Effective mass along ∇z from the ground state's density, in a rhombohedral lattice with space group R3c

In the infinite continuum, H = −∇² + (∇²√ρ)/√ρ has ground state √ρ, where

ρ = 1 + 0.3 C₁ − 0.2 C₂
C₁ = sin(x − 2z) − sin(y + 2z) − sin(x − y + 2z)
C₂ = [sin(2x − y) − sin(x − 2y) − sin(x + y)] sin 3z

The coordinates are the phases of the reciprocal basis vectors, in which ∇² = ∂x² + ∂x∂y + ∂y² + 0.1∂z². For small k along ∇z the lowest band is φ|k|². Bound φ = m/m*, which is also a mean-field condensate's superfluid fraction at this density.

Bounds are rounded outwards (lower ones down, upper ones up). Percentages come from the printed numbers.

For periodic u, the state √ρ exp(iκ(z + u)) has energy κ²J, where J = ⟨ρ|∇(z + u)|²⟩ is a mean over the cell. The best u is exact to order κ², so φ = min J/0.1. Subdividing the cell proves 0.09 ≤ ρ ≤ 1.91, so φ ≥ 0.09. By Cauchy–Schwarz, any conserved current also gives a lower bound. A uniform one gives φ ≥ 1/⟨1/ρ⟩ ≥ 0.77, and straight streamlines (Leggett) the mean of each line's harmonic mean, φ ≥ 0.79. At fixed z, ρ averages to 1, so no u(z) improves on φ ≤ 1.

Any u has a residual r = ∇·ρ∇(z + u), and correcting it would lower J by exactly ⟨r (−∇·ρ∇)⁻¹ r⟩. Replacing ρ there by its extremes puts the minimum between J − R/0.09 and J − R/1.91, where R = ⟨r (−∇²)⁻¹ r⟩. These eleven waves are needed, with −∇²f = tf:

wave | t | mean square
f₁ = cos(x − 2z) + cos(y + 2z) + cos(x − y + 2z) | 1.4 | 3/2
f₂ = [sin(2x − y) − sin(x − 2y) − sin(x + y)] cos 3z | 3.9 | 3/4
f₃ = sin(x + 4z) − sin(y − 4z) − sin(x − y − 4z) | 2.6 | 3/2
f₄ = sin 6z | 3.6 | 1/2
f₅ = sin(2x − 4z) − sin(2y + 4z) − sin(2x − 2y + 4z) | 5.6 | 3/2
f₆ = [cos(2x − y) + cos(x − 2y) + cos(x + y)] sin 6z | 6.6 | 3/4
f₇ = cos(3x − 2y − z) − cos(3x − y + z) − cos(2x − 3y − z) + cos(2x + y + z) + cos(x − 3y + z) − cos(x + 2y − z) | 7.1 | 3
f₈ = cos(3x − 2y + 5z) − cos(3x − y − 5z) − cos(2x − 3y + 5z) + cos(2x + y − 5z) + cos(x − 3y − 5z) − cos(x + 2y + 5z) | 9.5 | 3
f₉ = sin(3x + 6z) − sin(3y − 6z) − sin(3x − 3y − 6z) | 12.6 | 3/2
f₁₀ = sin(3x − 6z) − sin(3y + 6z) − sin(3x − 3y + 6z) | 12.6 | 3/2
f₁₁ = [cos(4x − 2y) + cos(2x − 4y) + cos(2x + 2y)] sin 6z | 15.6 | 3/4

∇z·∇C₁ = −0.2 f₁ and ∇z·∇C₂ = 0.3 f₂. So u = 0 has r = −0.06 f₁ − 0.06 f₂ and R = 0.06²×(3/2)/1.4 + 0.06²×(3/4)/3.9 ≈ 0.004549, giving 0.494 ≤ φ ≤ 0.977, which gains nothing from below. Next vary u in f₁ and f₂.

−∇·(C₁∇f₁) = −(13/10) f₃ + (7/5) f₅
−∇·(C₂∇f₁) = (23/40) f₇ − (7/8) f₈
−∇·(C₁∇f₂) = (6/5) f₇ + (3/2) f₈
−∇·(C₂∇f₂) = (27/20) f₄ − (33/20) f₆ + (63/40) f₉ − (63/40) f₁₀ − (39/20) f₁₁

With coefficients c₁ and c₂, J = 0.1 + 0.18 c₁ + 0.09 c₂ + 2.1 c₁² + 2.925 c₂². Near its minimum, u = −0.043 f₁ − 0.015 f₂ has J ≈ 0.09545 and
r = 0.0002 f₁ − 0.0015 f₂ − 0.01677 f₃ − 0.00405 f₄ + 0.01806 f₅ + 0.00495 f₆ + 0.000455 f₇ + 0.014275 f₈ − 0.004725 f₉ + 0.004725 f₁₀ + 0.00585 f₁₁.
Then R ≈ 0.000327 (its largest parts being 50% from f₃, 27% from f₅ and 20% from f₈), so 0.918 ≤ φ ≤ 0.953. The best u has the symmetry of ∇z·∇ρ, and all such waves up to a cutoff give:

symmetrized waves in u | J/0.1 ≤ | φ ≥ | φ ≤ | width/(1 − φ) | time
9 with t ≤ 3.9 | 0.953 | 0.931 | 0.952 | 42% | 1 ms
21 with t ≤ 7.4 | 0.9514 | 0.9418 | 0.9510 | 19% | 0.9 ms
48 with t ≤ 13.4 | 0.9505 | 0.9491 | 0.9504 | 2.6% | 1 ms
108 with t ≤ 24.6 | 0.95031 | 0.95013 | 0.95030 | 0.34% | 3 ms
241 with t ≤ 42.6 | 0.950281 | 0.950267 | 0.950280 | 0.026% | 5 ms
480 with t ≤ 67.4 | 0.95027864 | 0.95027769 | 0.95027859 | 0.0018% | 12 ms

So 1.05232298 ≤ m*/m ≤ 1.05232398. Second order in ρ − 1 gives 1 − 0.004549/0.1, which is provably too high, by about 8.5% of 1 − φ. Along ∇x, φ lies in [0.9328, 0.9333], so that direction is heavier.

Changing the modulation gives:

ρ | second order | certified φ
1 + 0.15 C₁ − 0.1 C₂ | 0.9886 | [0.9884, 0.9885]
1 − 0.2 C₂ | 0.9931 | [0.9929, 0.9930]
1 + 0.3 C₁ | 0.9614 | [0.9582, 0.9583]